Choosing N-representability conditions beyond P, Q and G: the valence electrons of CN²⁺ at 2.15 Å

CN²⁺, with its nuclei 2.15 Å apart along z. We keep 7 electrons in 8 atom-centred combinations of ROHF/cc-pVDZ orbitals of the doublet, and freeze the other 4. They are 1 = s(N), 2 = px(C), 3 = px(N), 4 = s(C), 5 = py(N), 6 = pz(C), 7 = py(C), 8 = pz(N).

H = Σ h_pq E_pq + ½ Σ (pq|rs)(E_pq E_rs − δ_qr E_ps), where E_pq = a_p†a_q + b_p†b_q, and a and b annihilate up and down electrons. Our bounds are for this finite model, defined by these rounded integrals, with h_pq = h_qp, (pq|rs) = (qp|rs) = (rs|pq) and all others zero. Repulsion integrals under 3 were replaced by their mean field. All energies are in millihartree.
h11 = −4479, h22 = −3148, h33 = −3944, h44 = −3582, h55 = −4020, h66 = −3222, h77 = −3138, h88 = −4016, h14 = −14, h16 = −73, h18 = 149, h23 = −5, h46 = −230, h48 = 25, h57 = −9, h68 = 58
(11|11) = 723, (11|22) = 243, (11|33) = 694, (11|44) = 255, (11|55) = 718, (11|66) = 257, (11|77) = 241, (11|88) = 706, (22|22) = 616, (22|33) = 234, (22|44) = 602, (22|55) = 233, (22|66) = 559, (22|77) = 551, (22|88) = 239, (33|33) = 720, (33|44) = 244, (33|55) = 669, (33|66) = 244, (33|77) = 231, (33|88) = 660, (44|44) = 637, (44|55) = 244, (44|66) = 608, (44|77) = 600, (44|88) = 253, (55|55) = 772, (55|66) = 245, (55|77) = 233, (55|88) = 683, (66|66) = 630, (66|77) = 557, (66|88) = 255, (77|77) = 612, (77|88) = 237, (88|88) = 752
(13|13) = 142, (15|15) = 147, (18|18) = 143, (24|24) = 124, (26|26) = 32, (27|27) = 31, (35|35) = 38, (38|38) = 38, (46|46) = 125, (47|47) = 123, (58|58) = 39, (67|67) = 32, (68|68) = 3
(11|14) = −4, (11|16) = 7, (11|18) = −21, (11|23) = −5, (11|46) = 50, (11|48) = 15, (11|57) = −4, (11|68) = 6, (22|14) = −8, (22|16) = −14, (22|18) = −39, (22|23) = −3, (22|46) = 5, (22|48) = −4, (22|68) = 3, (33|14) = −4, (33|16) = 6, (33|18) = −6, (33|23) = −6, (33|46) = 45, (33|48) = 14, (33|57) = −4, (33|68) = 6, (44|14) = −8, (44|16) = −16, (44|18) = −44, (44|46) = 14, (44|48) = −4, (55|14) = −5, (55|16) = 6, (55|18) = −5, (55|23) = −6, (55|46) = 46, (55|48) = 15, (55|57) = −6, (55|68) = 7, (66|14) = −5, (66|16) = −16, (66|18) = −46, (66|46) = −7, (66|48) = −7, (66|68) = 3, (77|14) = −8, (77|16) = −14, (77|18) = −38, (77|46) = 3, (77|48) = −4, (77|57) = −3, (77|68) = 3, (88|16) = 9, (88|18) = 10, (88|23) = −5, (88|46) = 51, (88|48) = 17, (88|57) = −4, (88|68) = 8
(12|24) = −3, (13|24) = 9, (13|26) = 4, (13|28) = −4, (14|18) = 5, (14|46) = −5, (15|47) = 9, (15|58) = 3, (15|67) = 4, (15|78) = −3, (16|46) = 5, (17|47) = −3, (18|23) = −4, (18|46) = −15, (18|48) = 5, (18|57) = −3, (18|68) = 9, (23|46) = 5, (24|36) = 5, (24|38) = −3, (46|57) = 3, (46|68) = −8, (47|56) = 4, (47|58) = −3, (47|67) = −3

How cheaply can we bound the energy E of the lowest doublet to within 3? The variational 2-RDM (two-electron reduced density matrix) lower bound, or bootstrap, is a semidefinite program. Its unknowns are the one- and two-body moments (expectation values), and it minimizes ⟨H⟩ under conditions that the true state meets. The moments that it finds, the minimizer, need not be those of any state. They can be taken real, and averaged over spin rotations and the changes of orbitals' signs that leave H unchanged. For an open shell, averaging over rotations makes the program smaller but the bound weaker. We start with the sum rules ⟨N⟩ = 7, ⟨E_pq N⟩ = 7⟨E_pq⟩ and ⟨S²⟩ = ¾, and with ⟨O†O⟩ ≥ 0 for every O that removes two electrons (the P condition), adds two (Q) or moves one (G). At each step we try further conditions, going on to larger ones, up to a limit, if none gains much. We shortlist them by their results, and from that list keep the cheapest that meets the target, or else the cheapest that gains at least nine tenths as much as the best.

For orbital 1, say, n1 = E11, m1 = 2 − n1, q1 = n1 − 1, S1 is its spin, and z1, s1 and d1 project on zero, single and double occupation. A configuration lists the number of electrons in each orbital. The upper bound comes from a trial state, here the lowest doublet eigenvector, at −18833.62. Its main configurations, with their weights rounded down, are 20021101 77.1%, 20021002 9.9%, 20021200 2.4%, 22001101 1.8%, 20001121 1.7%, 00221101 1.4%. Numbers are computed in floating point unless they are called proved. Proved bounds are rounded outwards. Unproved energies and gains can be off by 1 in their last digit, as we round them so that they add up. Working uses the printed numbers, an expectation value given without working uses the unrounded moments, and a 0 may be a small number rounded.

Step 1. P, Q and G give −18894.81, which leaves a gap of 61.19. We show a few of the moments, rounded, in units of 10⁻³. We mostly pick ones that differ a lot from the trial state's, or that a test below depends on.
moment | meaning | trial state | minimizer
n3 | electrons in px(N) | 38 | 607
z1 | s(N) empty | 18 | 46
S1·S5 | spin correlation of s(N) and py(N) | 0 | 28
S3·S6 | spin correlation of px(N) and pz(C) | 0 | −145
S6·S8 | spin correlation of pz(C) and pz(N) | −556 | −305
E61 | an electron from s(N) to pz(C) | 126 | 231
E64² | a pair from s(C) to pz(C) | −21 | −195
Against the trial state, the minimizer changes the terms of H that move no electrons by +6.6. Among the others, it saves most on moving a pair from s(C) to pz(C) (−21.8), then an electron from s(N) to pz(C) (−16.7), then a pair from s(N) to py(N) (−15.0).

Erdahl's T1 condition is ⟨O†O + OO†⟩ ≥ 0 for any sum O of products of three annihilators. The three-body terms cancel. T2 is like T1, but for products of a creator followed by two annihilators. The negative eigenvalues of the whole T1 matrix, over spin orbitals, add up to −1452 in those units, with most weight on products of the orbitals 468 (8%), 168 (7%), 478 (6%) and 248 (5%). Those of T2 add up to −6520, led by 4†48 (3%), 4†46 (2%), 6†68 (2%) and 1†16 (2%).

To find the numbered tests, we scan thousands of simple inequalities at the minimizer, and pick a few that it breaks, favouring short ones with a large estimated gain.

(1) W = S1·S6 − 2 S1·S5 vanishes unless s(N) has an unpaired electron. If only orbital 6 has one too, W ≥ −¾, and if only 5 has, W ≥ −½. If both have, W is −¼ in the quartet and ¼ ± ½√7 in the doublets. So, rounding down, W ≥ −(9/8) s1.
⟨(9/8) s1 + S1·S6 − 2 S1·S5⟩ = (9/8)(45) + (−50) − 2(28) ≈ −55, which is impossible. The trial state gives 13.9. Mixing in 55/68.9 ≈ 80% of the trial state would repair it, so alone it can close at most that much of the gap.

(2) The spin of py(N) can couple to s(N) only while that holds one electron, and S1·S5 is −¾ in a singlet and ¼ in a triplet. So S1·S5 ≤ ¼ s1.
⟨¼ s1 − S1·S5⟩ = ¼(45) − 28 = −16.75, which is impossible. The trial state gives 4.5.

Three sets in braces give the orbitals for each of O's three factors. Doublet or quartet limits O to that spin. We can ask that a few orbitals have a positive reduced density matrix, with only the electron numbers and spins that the other orbitals can complete. Its higher moments are new unknowns, shared with any other condition on those orbitals.
A condition's cost is its number of Lagrange multipliers: one for an equation or inequality, and r(r + 1)/2 for each spin block with r rows, which makes 6304 for P, Q and G. Its least eigenvalue is that of its matrix at the current minimizer, in the moments' units, with a row for each distinct product of operators. Its gain is the rise in the bound when we add it and solve again. A density matrix has a row for each allowed state. Higher moments are chosen to make the least eigenvalue as large as possible, even where kept conditions share them.
To search for good orbitals for a type of condition, we estimate the gains of many choices, solve with up to three of the most promising, and list the best. Other candidates may just take the orbitals of a numbered test. In all we solve with 12 conditions, and list 8.
condition | cost | least eigenvalue | gain
(1) alone | 1 | – | 3.26
density matrix of {1,5} | 15 | −8.6 | 2.37
(2) for every choice of orbitals | 56 | – | 4.67
density matrix of {4,6,8} | 105 | −3.8 | 6.21
T2 on {1,6}†{1,6}{3,5,6} | 308 | −25 | 5.37
density matrices of {1,5,6}, {1,6,8} and {4,6,8} | 315 | −3.8 | 12.93
quartet T2 on {1,4,8}†{1,5,6,8}{4,5,6,8} | 465 | −33 | 5.58
T1 on {1,3,4}{1,6,8}{3,4,8} | 583 | −35 | 2.37
We keep the density matrices of {1,5,6}, {1,6,8} and {4,6,8}, and the gap falls to 48.26.

Step 2.
moment | meaning | trial state | minimizer
n3 | electrons in px(N) | 38 | 649
z4 | s(C) empty | 45 | 83
n3q5 | electrons in px(N) times excess electrons in py(N) | −1 | −305
S6·S8 | spin correlation of pz(C) and pz(N) | −556 | −281
E64² | a pair from s(C) to pz(C) | −21 | −179

The negative eigenvalues of T1 add up to −896, led by 168 (7%), 247 (6%), 457 (6%) and 245 (6%). Those of T2 add up to −4868, led by 7†57 (3%), 2†25 (2%), 7†37 (2%) and 5†47 (2%).

(3) X = n3 + q5 − m1, the electrons in s(N), px(N) and py(N) less 3, takes integer values, so X² ≥ X.
⟨X⟩ = ⟨n3 + q5 − m1⟩ = 649 + (−247) − 104 = 298
⟨X²⟩ = ⟨1 + m1 + n3 + 2 z1 + 2 d3 − s5 − 2 m1n3 − 2 m1q5 + 2 n3q5⟩ = 1000 + 104 + 649 + 2(29) + 2(7) − 730 − 2(118) − 2(14) + 2(−305) = 221
⟨½X(X − 1)⟩ = ½(221) − ½(298) = −38.5, which is impossible. The trial state gives 30. So alone it can close at most 38.5/68.5 ≈ 56% of the gap.

(4) The spin of s(C) can't pair fully with px(N), py(N) and pz(N) at once. They have spin j ≤ 3/2, and its product with a spin ½ is at least −(j + 1)/2. So S4·(S3 + S5 + S8) ≥ −(5/4) s4.
⟨(5/4) s4 + S3·S4 + S4·S5 + S4·S8⟩ = (5/4)(47) + (−33) + (−45) + (−25) ≈ −44, which is impossible. The trial state gives 19.9. So alone it can close at most 44/63.9 ≈ 69% of the gap.

Braces limit O to some orbitals.
We solve with 34 conditions, and list 12. From a long list like this one we also drop some at random, but never the best of all.
condition | cost | least eigenvalue | gain
(4) alone | 1 | – | 1.26
(3) alone | 1 | – | 0.86
density matrix of {1,3,5} | 105 | −1.9 | 2.59
density matrix of {1,3,6} | 105 | −1.2 | 1.85
density matrices of {1,3,6}, {2,5,7}, {3,5,7} and {4,7,8} | 420 | −2.9 | 5.22
density matrix of {1,3,6,8} | 944 | −0.34 | 3.34
T1 on {1,6}{1,3,4,5}{1,2,3,6,8} | 1716 | −12 | 1.78
T1 on {1,3,4,5,6,8} | 2695 | −16 | 2.23
quartet T2 on {2,3,4,5,7,8} | 4095 | −42 | 4.40
T1 on {1,2,3,4,5,6,8} | 6958 | −18 | 3.39
T2 on {2,4,6}†{2,4,7,8}{1,3,4,5,6,8} | 10794 | −23 | 2.54
quartet T2 on {1,2,3,5,6,7,8} | 10878 | −44 | 8.46
We keep quartet T2 on {1,2,3,5,6,7,8}, and the gap falls to 39.80.

Step 3.
moment | meaning | trial state | minimizer
n3 | electrons in px(N) | 38 | 654
z4 | s(C) empty | 45 | 76
S4·S5 | spin correlation of s(C) and py(N) | 2 | −75
S6·S8 | spin correlation of pz(C) and pz(N) | −556 | −264
E64² | a pair from s(C) to pz(C) | −21 | −187

The negative eigenvalues of T1 add up to −525, led by 168 (10%), 248 (6%), 247 (5%) and 478 (4%). Those of T2 add up to −2364, led by 4†45 (5%), 4†34 (5%), 4†48 (4%) and 4†46 (4%).

(5) The spin of s(C) can't pair fully with s(N), px(N) and py(N) at once. They have spin j ≤ 3/2. So S4·(S1 + S3 + S5) ≥ −(5/4) s4.
⟨(5/4) s4 + S1·S4 + S3·S4 + S4·S5⟩ = (5/4)(75) + (−8) + (−63) + (−75) ≈ −52, which is impossible. The trial state gives 20.3.

(6) While s(C) holds one electron, the other orbitals have spin 0 or 1, to make ½ in all. Then S4·S = ½(S² + S4² − (S − S4)²) is ¾ or −¼. So S4·S ≥ −¼ s4.
⟨S4·S⟩ = ⟨¾ s4 + S1·S4 + S2·S4 + S3·S4 + S4·S5 + S4·S6 + S4·S7 + S4·S8⟩ = ¾(75) + (−8) + 19 + (−63) + (−75) + 6 + 19 + (−43) ≈ −89
⟨¼ s4 + S4·S⟩ = ¼(75) + (−89) ≈ −70, which is impossible. The trial state gives 7.4.

We solve with 12 conditions, and list 10.
condition | cost | least eigenvalue | gain
(6) alone | 1 | – | 2.20
density matrices of all pairs | 420 | −3.0 | 0.89
density matrix of {3,4,5,8} | 944 | −0.71 | 4.54
density matrix of {1,3,4,5} | 944 | −0.50 | 3.08
quartet T2 on {1,4,5,6,8} | 1275 | −28 | 3.38
density matrices of {1,2,3,6} and {3,4,5,8} | 1888 | −0.71 | 6.05
quartet T2 on {1,3,4,5,6,8}†{1,4,5,6,7,8}{3,4,5,6,7,8} | 8001 | −36 | 7.31
all of T1 | 15792 | −22 | 4.56
quartet T2 | 25200 | −37 | 11.52
T2 on {1,2,4,5,8}†{1,3,4,7,8}{3,4,5,6,8} | 25675 | −30 | 5.72
We keep quartet T2, and the gap falls to 28.28.

Step 4.
moment | meaning | trial state | minimizer
n3 | electrons in px(N) | 38 | 614
s5 | py(N) singly occupied | 987 | 701
z1 | s(N) empty | 18 | 24
S1·S3 | spin correlation of s(N) and px(N) | 0 | 14
E64² | a pair from s(C) to pz(C) | −21 | −141
Against the trial state, the minimizer changes the terms of H that move no electrons by +11.2. Among the others, it saves most on moving a pair from s(C) to pz(C) (−15.0), then a pair from s(N) to py(N) (−13.9), then an electron from s(N) to pz(C) (−13.2).

The negative eigenvalues of T1 add up to −179, led by 168 (20%), 138 (11%), 133 (10%) and 135 (10%). Those of T2 add up to −353, led by 1†13 (7%), 4†46 (6%), 1†15 (4%) and 1†18 (4%).

(7) The spin of px(N) can couple to s(N) only while that holds one electron. So S1·S3 ≤ ¼ s1.
⟨¼ s1 − S1·S3⟩ = ¼(42) − 14 = −3.5, which is impossible. The trial state gives 4.6. So alone it can close at most 3.5/8.1 ≈ 43% of the gap.

condition | cost | least eigenvalue | gain
(7) alone | 1 | – | 0.19
(7) for every choice of orbitals | 56 | – | 0.19
density matrices of {1,2,3,6} and {1,3,4,6} | 1888 | −0.30 | 1.73
quartet T2 on {1,3,4,5,6,8}†{1,4,5,6,7,8}{3,4,5,6,7,8} | 8001 | 0.15 | 0.00
all of T1 | 15792 | −12 | 2.01
T2 on {1,2,3,4,6,8}†{1,2,3,8}{1,2,4,6} | 17277 | −12 | 1.82
The last addition has cut the gain of quartet T2 on {1,3,4,5,6,8}†{1,4,5,6,7,8}{3,4,5,6,7,8} from 7.31 to 0.00. We keep all of T1, and the gap falls to 26.27.

In one more step we solve with 2 conditions, but the one that we would keep narrows the gap by only 7%. We stop without it.

T2′ extends T2 by letting each of its two squares add its own single annihilators, on any of the same orbitals, to O.
These four additions cost 52185, and fall short of the target. Leaving out each addition in turn would lose 3.49, 0.00, 8.97 and 2.01. For comparison, P, Q and G would leave 50.39 with all of T1 at a cost of 15792, or 12.09 with all of T2′ at a cost of 164856.

For the member of the multiplet with Sz = S, which S₊ annihilates, instead of the average over rotations, P, Q and G alone would cost 18200 and leave an energy gap of 44.84.

For the conditions that we kept, the Lagrange multipliers write H as a constant plus terms with nonnegative expectation values (a sum-of-squares certificate, too long to print). Rounding them and the trial state, checking in exact arithmetic and rounding the result outwards proves −18859.89 ≤ E ≤ −18833.61.
Evaluating the certificate in the trial state shows where the remaining gap is, rounded so as to add up: 3.62 in P, 2.43 in Q, 6.58 in G, 2.50 in the density matrices of {1,5,6}, {1,6,8} and {4,6,8}, 5.81 in quartet T2 and 5.33 in all of T1. The other condition has under 0.01.